SU(4) electrons at fillings 1/5, 9/10 and 3/2 of the n = 2 Landau level, near a weaker dielectric

Electrons with four degenerate flavours on the infinite plane are confined to the n = 2 Landau level, with ν particles per flux quantum. Lengths are in magnetic lengths ℓ, and energies in e²/ℓ. A half-space with 0.25 times the host's permittivity begins at distance 0.4, which gives each unit charge an image 0.6. The pair potential is v(r) = 1/r + 0.6/√(r² + 0.64), with transform v̂(k) = 2π(1 + 0.6 exp(−0.8k))/k. The level's form factor is F = 1 − x + (1/8)x², with x = k². We bound ε, the least interaction energy per particle less the uniform mean field, over all flavour states, in this projected model.

Bounds are rounded outwards: lower ones and their terms down, and upper ones (the trial states' energies) up. Gaps and percentages come from the printed numbers.

The guiding centres Rⱼ have a structure factor s = ⟨|Σⱼ exp(ik·Rⱼ)|²⟩/N ≥ 0, averaged over angles and without the mean density's peak. Write x = k² and [f] = ∫s f exp(−x/2) dx. A particle has on average aₘ = 2ν − 2(−1)ᵐ + [Lₘ] ≥ 0 partners of relative angular momentum m, with Laguerre's Lₘ(x). Swapping a pair's flavours gives −(−1)ᵐ, so the SU(4) generators' structure factor, also nonnegative, has moments [Lₘ]′ = 15/2 − (5/4)aₘ for even m and −15/2 + (3/4)aₘ for odd m. With U = (1 − x + (1/8)x²)² v̂/(4π), ε = ε₀ + [U]/2, where ε₀ = −½∫U exp(−x/2) dx = −0.53513, rounded down. Since s ≥ 0, any W ≤ U has [W] ≤ [U], and any Y ≥ 0 has [Y] ≥ 0. A certificate is a W whose moment the constraints bound from below. Interval arithmetic proves each inequality for all x > 0.

ν = 1/5.
W = 0.093075L₀ + 0.0487L₂ + 0.0235L₃ + 0.0708L₄ + 0.0152L₅ = 0.251275 − 0.5271x + 0.696x²/2 − 0.4587x³/6 + 0.1468x⁴/24 − 0.0152x⁵/120 ≤ U
Y = 0.0001L₀ ≥ 0

x | 0.5 | 1.2 | 2.5 | 5.3 | 7 | 9.5 | 13.4
U | 0.2676 | 0.0002 | 0.1910 | 0.1480 | 0.0032 | 1.319 | 14.22
W | 0.0655 | 0.0001 | 0.1406 | 0.1479 | −0.0515 | 1.124 | 14.22
Y | 0.0001 | 0.0001 | 0.0001 | 0.0001 | 0.0001 | 0.0001 | 0.0001

So [W] − [Y]′ = 0.347 − 0.50255ν + 0.0932a₀ + 0.0487a₂ + 0.0235a₃ + 0.0708a₄ + 0.0152a₅, and ε ≥ −0.53513 + 0.12324 = −0.41189.

ν = 9/10.
W = 0.0404175L₀ + 0.0269L₂ + 0.04064L₄ + 0.00035L₇ = 0.1083075 − 0.21881x + 0.27809x²/2 − 0.17481x³/6 + 0.05289x⁴/24 − 0.00735x⁵/120 + 0.00245x⁶/720 − 0.00035x⁷/5040 ≤ U
Y = 0.00001L₀ ≥ 0

x | 0.5 | 1.2 | 1.7 | 4 | 6.2 | 6.8 | 10 | 15
U | 0.2676 | 0.0002 | 0.0533 | 0.2803 | 0.0339 | 0.0001 | 2.029 | 26.45
W | 0.0302 | 0.00004 | 0.0126 | 0.1074 | 0.0169 | −0.00001 | 1.311 | 21.73
Y | 0.00001 | 0.00001 | 0.00001 | 0.00001 | 0.00001 | 0.00001 | 0.00001 | 0.00001

So [W] − [Y]′ = 0.21514 − 0.216615ν + 0.04043a₀ + 0.0269a₂ + 0.04064a₄ + 0.00035a₇, and ε ≥ −0.53513 + 0.01009 = −0.52504.

ν = 3/2. No short certificate was found that gains much.

Upper bounds come from Hartree–Fock states with full flavours and one partly filled. Uniform occupation f of a flavour gives its particles fε₀.

State | ν = 1/5 | ν = 9/10 | ν = 3/2
uniform occupation | −0.1070 | −0.4816 | −0.4459
stripes | −0.3356 (period 6.2) | −0.5058 (period 7.2) | −0.4996 (period 6.2)
triangular Wigner crystal | −0.3656 | −0.5118 (of holes) | −0.4924
triangular crystal of 2-particle bubbles | −0.3522 | −0.5001 (of holes) | −0.4960
triangular crystal of 3-particle bubbles | −0.2804 | – | −0.4997
triangular crystal of 4-particle bubbles | – | – | −0.4989

Optimized lower bounds follow, first from the pair constraints up to a given m, and last with one group of them left out.

Constraints | ν = 1/5 | ν = 9/10 | ν = 3/2 | Time
s ≥ 0 alone | −0.5352 | −0.5352 | −0.5352 | –
m ≤ 1 | −0.5352 | −0.5352 | −0.5352 | 0.2 s
m ≤ 3 | −0.5352 | −0.5352 | −0.5352 | 0.2 s
m ≤ 5 | −0.4114 | −0.5277 | −0.5352 | 0.09 s
m ≤ 7 | −0.4009 | −0.5250 | −0.5352 | 0.1 s
m ≤ 11 | −0.4005 | −0.5250 | −0.5352 | 0.2 s
m ≤ 15 | −0.4003 | −0.5250 | −0.5352 | 0.2 s
m ≤ 19 | −0.4001 | −0.5250 | −0.5352 | 0.3 s
m ≤ 18 without aₘ ≥ 0 | −0.5352 | −0.5352 | −0.5352 | –
m ≤ 19 without the flavour channel | −0.4001 | −0.5250 | −0.5352 | –

With gaps relative to the best trial energy:
At ν = 1/5, −0.4001 ≤ ε ≤ −0.3656 (9.4%); at maximal polarization, the pair constraints of the one partly filled flavour give ε ≥ −0.4000.
At ν = 9/10, −0.5250 ≤ ε ≤ −0.5118 (2.6%); at maximal polarization, the pair constraints of the one partly filled flavour give ε ≥ −0.5130.
At ν = 3/2, −0.5352 ≤ ε ≤ −0.4997 (7.1%); at maximal polarization, the pair constraints of the one partly filled flavour give ε ≥ −0.5139.

The first amplitudes at the relaxations' optima are uncertified, and 0 means under 0.0005. They're left out for ν = 3/2.

m | 0 | 1 | 2 | 3 | 4 | 5 | 6 | 7
pseudopotential Vₘ | 0.741 | 0.559 | 0.557 | 0.485 | 0.495 | 0.402 | 0.356 | 0.324
ν = 1/5: aₘ with pair constraints | 0 | 0.12 | 0 | 0 | 0 | 0 | 0 | 0
in the best trial state | 0 | 0.01 | 0 | 0.17 | 0 | 0.71 | 0 | 1.39
ν = 9/10: aₘ with pair constraints | 0 | 3.61 | 0 | 3.48 | 0 | 2.17 | 3.05 | 0
in the best trial state | 0 | 3.56 | 0 | 3.56 | 0 | 3.56 | 0 | 3.56